H at 0.8 bohr from a hard wall, in an electric field of 0.8: a lower bound from the local energy, built term by term

An electron moves at distance r from a nucleus of charge 1 fixed at the origin. An electric field of 0.8 is parallel to z. A hard wall confines it to z ≥ −0.8. E is the ground-state energy. In atomic units
  H = −∇²/2 + V, with V = 4z/5 − 1/r.
A large variational calculation gives E ≈ 0.20147 (computed). The task is to prove a lower bound without a basis set.

The configurations are |z| ≤ r with z ≥ −0.8. The lowest state is unique and has no nodes, so it is a function of r and z. With Δ = ∇²,
  |∇r|² = 1, |∇z|² = 1, ∇r·∇z = z/r, Δr = 2/r, Δz = 0.

The local energy of φ = exp(−S) is
  W = Hφ/φ = V + ΔS/2 − |∇S|²/2.
For any state ψ of this form, integration by parts gives ⟨ψ|H − W|ψ⟩ = ∫|∇ψ − ψ∇φ/φ|²/2 ≥ 0, so E ≥ inf W (Barta's inequality). Here S must be finite inside the region. It may have cusps, but no kink across a surface, which would add a delta function to W. W is concave in the coefficients of S, so optimizing them is a convex problem with one constraint for each configuration, and only a few constraints are active. Adding a multiple of f to S changes W at the rate Δf/2 − ∇S·∇f. It can raise the best bound by at most its coefficient times the sum of these rates, weighted by the active constraints' Lagrange multipliers. Limits are for ε → 0⁺. Where W diverges, the constraint is that its leading coefficient is not negative, and the rates are those of that coefficient. The rates use the printed coefficients. Multipliers and optimized values are only computed. The multipliers add up to 1, apart from those where W diverges, and negligible ones are left out. “Proved” means that W ≥ the bound, with its denominators cleared, was verified rigorously for all configurations by Bernstein subdivision. Proved bounds are rounded down, and the gaps and their percentages come from the bounds and E as printed.

Start with S = αr + βz + γ ln(0.8 + z), for which
  W = (α − 1)/r − α²/2 + 4z/5 − γ/(2(0.8 + z)²) − (β + γ/(0.8 + z))²/2 − αz(β + γ/(0.8 + z))/r.
With γ = −0.7, β = 0.75 and α = 1.1, E ≥ −0.1 is proved, which leaves a gap of 0.30 to the computed E.
At the optimum, the active constraints are:
  (1) r = 0.72, z = 0.72 (along +z): multiplier 0.48
  (2) r = 0.38, z = −0.38 (along −z): multiplier 0.33
  (3) r = 1/ε + 0.2, z = 0.2 (far away, at 90° to +z): W → −α²/2 − β²/2 − βγ − γ²/2 − γ/2 + 4/25, multiplier 0.19
Constraint (1) lies on r = z, where
  W = (α − 1)/z + 4z/5 − γ/(2(0.8 + z)²) − (α + β + γ/(0.8 + z))²/2.

Each new term comes from a scan of simple ones, with constants sized from the variational wave function. Every candidate in turn is added, with all the coefficients roughly optimized, and one is picked by how much of the gap it closes, with a penalty for a long Δf. The other candidates shown are sampled afterwards, favouring those that gain, but leaving out any that beat it or nearly tie. Pairs of the candidates shown are tried too, though some may be skipped. A pair is kept only if it looks clearly better than those tried that include the term picked and have no tiny coefficient. The search also tries dropping a term that it added earlier, or changing any constant in it. These tries are reported only when they are adopted.

Round 1. About 45 candidates are tried for a term δf, including these:
  f = ln(0.5 + r + z), Δf = 4/(r(1 + 2r + 2z)²).
  f = z²/(3 + r)², Δf = 2/(3 + r)² − 12z²/(r(3 + r)³) + 6z²/(3 + r)⁴.
  f = z²/(1 + r)², Δf = 2/(1 + r)² − 12z²/(r(1 + r)³) + 6z²/(1 + r)⁴.
  f = z³/(1 + r)³, Δf = 6z/(1 + r)³ − 24z³/(r(1 + r)⁴) + 12z³/(1 + r)⁵.
  f = z³/(1 + r)², Δf = 6z/(1 + r)² − 16z³/(r(1 + r)³) + 6z³/(1 + r)⁴.
  f = ln(0.3 + z²), Δf = 2/(0.3 + z²) − 4z²/(0.3 + z²)².
  f = 1/(0.3 + r − z), Δf = −2/(r(0.3 + r − z)²) + 4/(0.3 + r − z)³ − 4z/(r(0.3 + r − z)³).
With all the coefficients optimized again:
  f | rates at (1), (2), (3) | weighted sum | best δ | bound
  ln(0.5 + r + z) | −1.2, 5.3, 0 | 1.2 | 0.16 | −0.009
  z²/(3 + r)² | −0.12, −0.087, 0 | −0.086 | −2.0 | 0.006
  z²/(1 + r)² | −0.73, −0.81, 0 | −0.62 | −0.44 | 0.051
  z³/(1 + r)³ | −0.38, 0.22, 0 | −0.11 | −0.17 | −0.080
  z³/(1 + r)² | −0.48, 0.17, 0 | −0.17 | −0.12 | −0.079
  ln(0.3 + z²) | −2.8, −2.7, 2.2 | −1.8 | −0.059 | −0.017
  1/(0.3 + r − z) | −15, 4.6, 0 | −5.7 | −0.0045 | −0.084
Keep z²/(1 + r)², so that S = αr + βz + γ ln(0.8 + z) + δz²/(1 + r)².
With δ = −0.44, γ = −1, β = 0.98 and α = 1.032, E ≥ 0.049 is proved, which leaves a gap of 0.15.
At the optimum, the active constraints are:
  (1) r = 1.04, z = 0.38 (at 69° to +z): multiplier 0.84
  (2) r = 0.47, z = −0.47 (along −z): multiplier 0.11
  (3) r = 0.2, z = −0.08 (at 114° to +z): multiplier 0.05
  (4) r = 0.8, z = ε − 0.8 (at the wall, along −z): ε²W → −γ²/2 − γ/2, multiplier 0.26
Constraint (2) lies on r = −z, where
  W = (1 − α)/z + 4z/5 + δ/(1 − z)² + 6δz/(1 − z)³ + 3δz²/(1 − z)⁴ − γ/(2(0.8 + z)²) − (α − β − 2δz/(1 − z)² − 2δz²/(1 − z)³ − γ/(0.8 + z))²/2.

Round 2. About 45 candidates are tried for a term ηf, including these:
  f = 1/(3 + r − z), Δf = −2/(r(3 + r − z)²) + 4/(3 + r − z)³ − 4z/(r(3 + r − z)³).
  f = z³/(1 + r)².
  f = ln(1 + r − z), Δf = 2/(r(1 + r − z)²).
  f = z³/(0.3 + r)², Δf = 6z/(0.3 + r)² − 16z³/(r(0.3 + r)³) + 6z³/(0.3 + r)⁴.
With all the coefficients optimized again:
  f | rates at (1), (2), (3), (4) | weighted sum | best η | bound
  1/(3 + r − z) | 0.0012, 0.31, −0.20, 0 | 0.025 | 0.64 | 0.064
  z³/(1 + r)² | 0.20, 0.55, −0.15, 0 | 0.22 | 0.18 | 0.081
  ln(1 + r − z) | −0.031, −2.5, 1.5, 0 | −0.23 | −0.076 | 0.064
  z³/(0.3 + r)² | 0.45, 2.6, −0.77, 0 | 0.63 | 0.064 | 0.079
Keep z³/(1 + r)², so that S = αr + βz + γ ln(0.8 + z) + δz²/(1 + r)² + ηz³/(1 + r)².
With η = 0.2, δ = −0.47, γ = −1, β = 0.955 and α = 1.07, E ≥ 0.077 is proved, which leaves a gap of 0.12.
At the optimum, the active constraints are:
  (1) r = 1.58, z = 0.36 (at 77° to +z): multiplier 0.68
  (2) r = 0.3, z = −0.12 (at 114° to +z): multiplier 0.14
  (3) r = 0.35, z = −0.35 (along −z): multiplier 0.1
  (4) r = 1.24, z = 1.24 (along +z): multiplier 0.08
  (5) r = 0.8, z = ε − 0.8 (at the wall, along −z): ε²W → −γ²/2 − γ/2, multiplier 0.5

Round 3. About 45 candidates are tried for a term ζf, including these:
  f = 1/(1.8 + z), Δf = 2/(1.8 + z)³.
  f = ln(0.5 + r² − z²), Δf = 8/(1 + 2r² − 2z²)².
  f = z/(0.5 + r²), Δf = 8r²z/(0.5 + r²)³ − 10z/(0.5 + r²)².
  f = 1/(3.8 + z), Δf = 2/(3.8 + z)³.
  f = z³/(3 + r)², Δf = 6z/(3 + r)² − 16z³/(r(3 + r)³) + 6z³/(3 + r)⁴.
  f = z/(5 + r²), Δf = 8r²z/(5 + r²)³ − 10z/(5 + r²)².
With all the coefficients optimized again:
  f | rates at (1), (2), (3), (4), (5) | weighted sum | best ζ | bound
  1/(1.8 + z) | 0.16, −0.099, −0.70, 0.20, 0 | 0.041 | 0.13 | 0.085
  ln(0.5 + r² − z²) | −1.0, 2.1, 4, 4, 0 | 0.33 | 0.022 | 0.085
  z/(0.5 + r²) | −0.029, 2.7, 5.9, −0.21, 0 | 0.93 | 0.036 | 0.101
  1/(3.8 + z) | 0.031, −0.044, −0.16, 0.069, 0 | 0.0044 | 1.5 | 0.085
  z³/(3 + r)² | 0.045, −0.028, −0.0024, −0.26, 0 | 0.0056 | no gain (meaning under about 1% of what is left to gain)
  z/(5 + r²) | −0.041, 0.19, 0.47, −0.24, 0 | 0.027 | 0.57 | 0.088
Keep z/(0.5 + r²), so that S = αr + βz + γ ln(0.8 + z) + δz²/(1 + r)² + ηz³/(1 + r)² + ζz/(0.5 + r²).
With ζ = 0.04, η = 0.2, δ = −0.4, γ = −0.994, β = 0.907 and α = 1.048, E ≥ 0.099 is proved, which leaves a gap of 0.10.
At the optimum, the active constraints are:
  (1) r = 0.56, z = 0.1 (at 80° to +z): multiplier 0.53
  (2) r = 1.07, z = 1.07 (along +z): multiplier 0.18
  (3) r = 1/ε + 0.3, z = 0.3 (far away, at 90° to +z): W → −α²/2 − β²/2 − 10βγ/11 − 50γ²/121 − 50γ/121 + 6/25, multiplier 0.13
  (4) r = 1.5, z = 0.3 (at 78° to +z): multiplier 0.09
  (5) r = 0.55, z = −0.55 (along −z): multiplier 0.07
  (6) r = 0.8, z = ε − 0.8 (at the wall, along −z): ε²W → −γ²/2 − γ/2, multiplier 0.11
Constraint (3) lies on r = 1/ε + z, where
  W → −α²/2 + 4z/5 − γ/(2(0.8 + z)²) − (β + γ/(0.8 + z))²/2.

Round 4. About 45 candidates are tried for a term κf, including these:
  f = ln(0.3 + z²).
  f = z³/r², Δf = 6z/r² − 10z³/r⁴.
  f = 1/(1 + r − z), Δf = −2/(r(1 + r − z)²) + 4/(1 + r − z)³ − 4z/(r(1 + r − z)³).
  f = z/(3 + r)², Δf = 6z/(3 + r)⁴ − 8z/(r(3 + r)³).
  f = z², Δf = 2. It makes ε²W → −2κ² at r = 1/ε, z = 1/ε, so κ = 0.
  f = z³/(0.3 + r)².
With all the coefficients optimized again:
  f | rates at (1), (2), (3), (4), (5), (6) | weighted sum | best κ | bound
  ln(0.3 + z²) | 3.0, −2.5, 1.4, 1.1, −7.2, 0 | 0.92 | 0.045 | 0.125
  z³/r² | 0.92, −3.3, 0, 0.37, 7.6, 0 | 0.46 | 0.0093 | 0.104
  1/(1 + r − z) | 0.16, −0.93, 0, 0.19, 1.8, 0 | 0.061 | no gain
  z/(3 + r)² | −0.0101, −0.0884, 0, −0.00946, 0.294, 0 | −0.0015 | no gain
  z³/(0.3 + r)² | 0.39, −2.1, 0, 0.25, 3.5, 0 | 0.096 | 0.027 | 0.103
Keep ln(0.3 + z²), so that S = αr + βz + γ ln(0.8 + z) + δz²/(1 + r)² + ηz³/(1 + r)² + ζz/(0.5 + r²) + κ ln(0.3 + z²).
With κ = 0.04, ζ = 0.08, η = 0.34, δ = −0.61, γ = −0.98, β = 0.807 and α = 1.056, E ≥ 0.123 is proved, which leaves a gap of 0.078.

In all, S = 1.056r + 0.807z − 0.98 ln(0.8 + z) − 0.61z²/(1 + r)² + 0.34z³/(1 + r)² + 0.08z/(0.5 + r²) + 0.04 ln(0.3 + z²)
gives E ≥ 0.123. The gap is 26% of the first one. Optimized, all the terms give 0.125, and leaving out one that was added earlier would give:
  without z²/(1 + r)²: 0.006
  without z³/(1 + r)²: 0.057
  without z/(0.5 + r²): 0.081